Free energy of a mixed-spin Heisenberg cluster on a 2×3 patch of the triangular lattice

Quantum spins a, c, d, f of size 3/2 and b, e of size 1 have H = ΣJ S·S′ = a·b + a·e + b·c + b·f + d·e + e·f − (a·d + b·e + c·f). With ħ and Boltzmann's constant 1, bound F = −T ln Z at T = 3.

Bounds are rounded outwards (lower ones down, upper ones up), and the gaps between them come from the printed numbers.

There are 4⁴ × 3² = 2304 states. With X = S(S + 1) = 15/4 and 2, the means mₙ of Hⁿ over them are m₁ = 0, m₂ = ΣJ²XX′/3 = (6×2×(15/4) + 2×(15/4)² + 2²)/3 = 617/24 and, with four triangles, abe, ade, bcf and bef, m₃ = (2/3)ΣΠ(JX) − ΣJ³XX′/6 = (2/3)(−2×15 − 2×225/8) − (103/8)/6 = −2863/48. Exact integer traces give the next ones as 46279/24, −1214435/96, 94825507/384, −1999449193/768.

Adding angular momenta, b·(a + c + f) ≥ −11/2, −a·d ≥ −9/4, e·(a + d + f) ≥ −11/2, −b·e ≥ −1 and −c·f ≥ −9/4, so H ≥ −33/2. Likewise b·(a + c + f) ≤ 9/2, −a·d ≤ 15/4, e·(a + d + f) ≤ 9/2, −b·e ≤ 2 and −c·f ≤ 15/4, so H ≤ 37/2.

Z/2304 is the mean over the spectrum of φ(x) = exp(−(1/3)x), whose derivatives alternate in sign. A Gauss, Radau or Lobatto rule replaces the spectrum by a few weighted nodes with the same first K moments. It fixes none, one or both of those two ends as nodes, and the others are the roots of an orthogonal polynomial. By Hermite's remainder it overestimates Z if it has a node at −33/2, and otherwise underestimates it.
K = 2: Radau gives (617/7151) φ(−33/2) + 0.9137 φ(617/396) ≈ 21.112 + 0.544, so F ≥ −32.454.
   Radau gives 0.9301 φ(−617/444) + (617/8831) φ(37/2) ≈ 1.478 + 0.0001, so F ≤ −24.399.
K = 3: Lobatto gives 0.05590 φ(−33/2) + 0.9139 φ(0.3973) + 0.03023 φ(37/2) ≈ 13.68 + 0.80 + 6×10⁻⁵, so F ≥ −31.246.
   Gauss, from the roots of 14808x² + 34356x − 380689, gives 0.3885 φ(−6.361) + 0.6115 φ(4.041) ≈ 3.238 + 0.159, so F ≤ −26.895.
K = 4: Radau, from the roots of x² − 1.15922x − 20.2873, gives 0.019997 φ(−33/2) + 0.51621 φ(−3.9617) + 0.4638 φ(5.121) ≈ 4.893 + 1.933 + 0.084, so F ≥ −29.027.
   Radau, from the roots of x² + 4.58022x − 22.5676, gives 0.29430 φ(−7.5638) + 0.6979 φ(2.984) + 0.007766 φ(37/2) ≈ 3.662 + 0.258 + 2×10⁻⁵, so F ≤ −27.325.
K = 5: Lobatto, from the roots of x² + 0.6956943x − 21.02424, gives 0.0153038 φ(−33/2) + 0.4323550 φ(−4.946242) + 0.54930 φ(4.2505) + 0.003038 φ(37/2) ≈ 3.74472 + 2.24845 + 0.13319 + 0.00001, so F ≥ −28.666.
   Gauss, from the roots of x³ + 5.88415x² − 61.3547x − 91.6259, gives 0.107122 φ(−10.7852) + 0.582036 φ(−1.35743) + 0.310842 φ(6.25851) ≈ 3.901 + 0.915 + 0.039, so F ≤ −27.967.
K = 6: Radau, from the roots of x³ + 0.29613x² − 54.877x + 21.740, gives 0.008694 φ(−33/2) + 0.20798 φ(−7.7445) + 0.5665 φ(0.3982) + 0.2168 φ(7.050) ≈ 2.127 + 2.749 + 0.496 + 0.021, so F ≥ −28.283.
   Radau, from the roots of x³ + 8.5525x² − 49.133x − 151.84, gives 0.078064 φ(−11.651) + 0.52869 φ(−2.3792) + 0.3922 φ(5.478) + 0.001022 φ(37/2) ≈ 3.7941 + 1.1685 + 0.0632 + 2×10⁻⁶, so F ≤ −28.070.

Twenty traces took 4 s. Gaps are relative to −T ln 2304 − F, which is 4.97 at the last row's midpoint, and K = 11 is skipped.
K | F ≥ | F ≤ | gap
6 | −28.283 | −28.070 | 4.3%
7 | −28.239 | −28.175 | 1.3%
8 | −28.205 | −28.188 | 0.34%
9 | −28.2012 | −28.1975 | 0.074%
10 | −28.19917 | −28.19836 | 0.016%
12 | −28.198913 | −28.198886 | 0.00054%
13 | −28.1989068 | −28.1989022 | 9.3×10⁻⁵%
For the lower bound at K = 6, the bond-by-bond floor −41/2 gives −28.444, and the floor −16.27 from a certified diagonalization gives −28.275.

The susceptibility has χT = tr M²e^(−H/T)/Z, with M = ΣSᶻ. The same rules bound that trace, on the spectrum weighted by M², and it is divided by the opposite bound on Z. The mean of M² over all states is ΣX/3 = 19/3, that of M²H is (2/9)ΣJXX′ = 103/36, and higher powers of H give 5233/36, −37313/144, 1459037/144, −39520957/576. With K = 12:
T | F ≥ | F ≤ | χT ≥ | χT ≤
12 | −94.047 | −94.046 | 6.046 | 6.047
6 | −48.842 | −48.841 | 5.728 | 5.729
3 | −28.199 | −28.198 | 5.377 | 5.378
3/2 | −20.508 | −20.499 | 5.66 | 5.73
3/4 | −18.11 | −17.95 | 5.26 | 7.53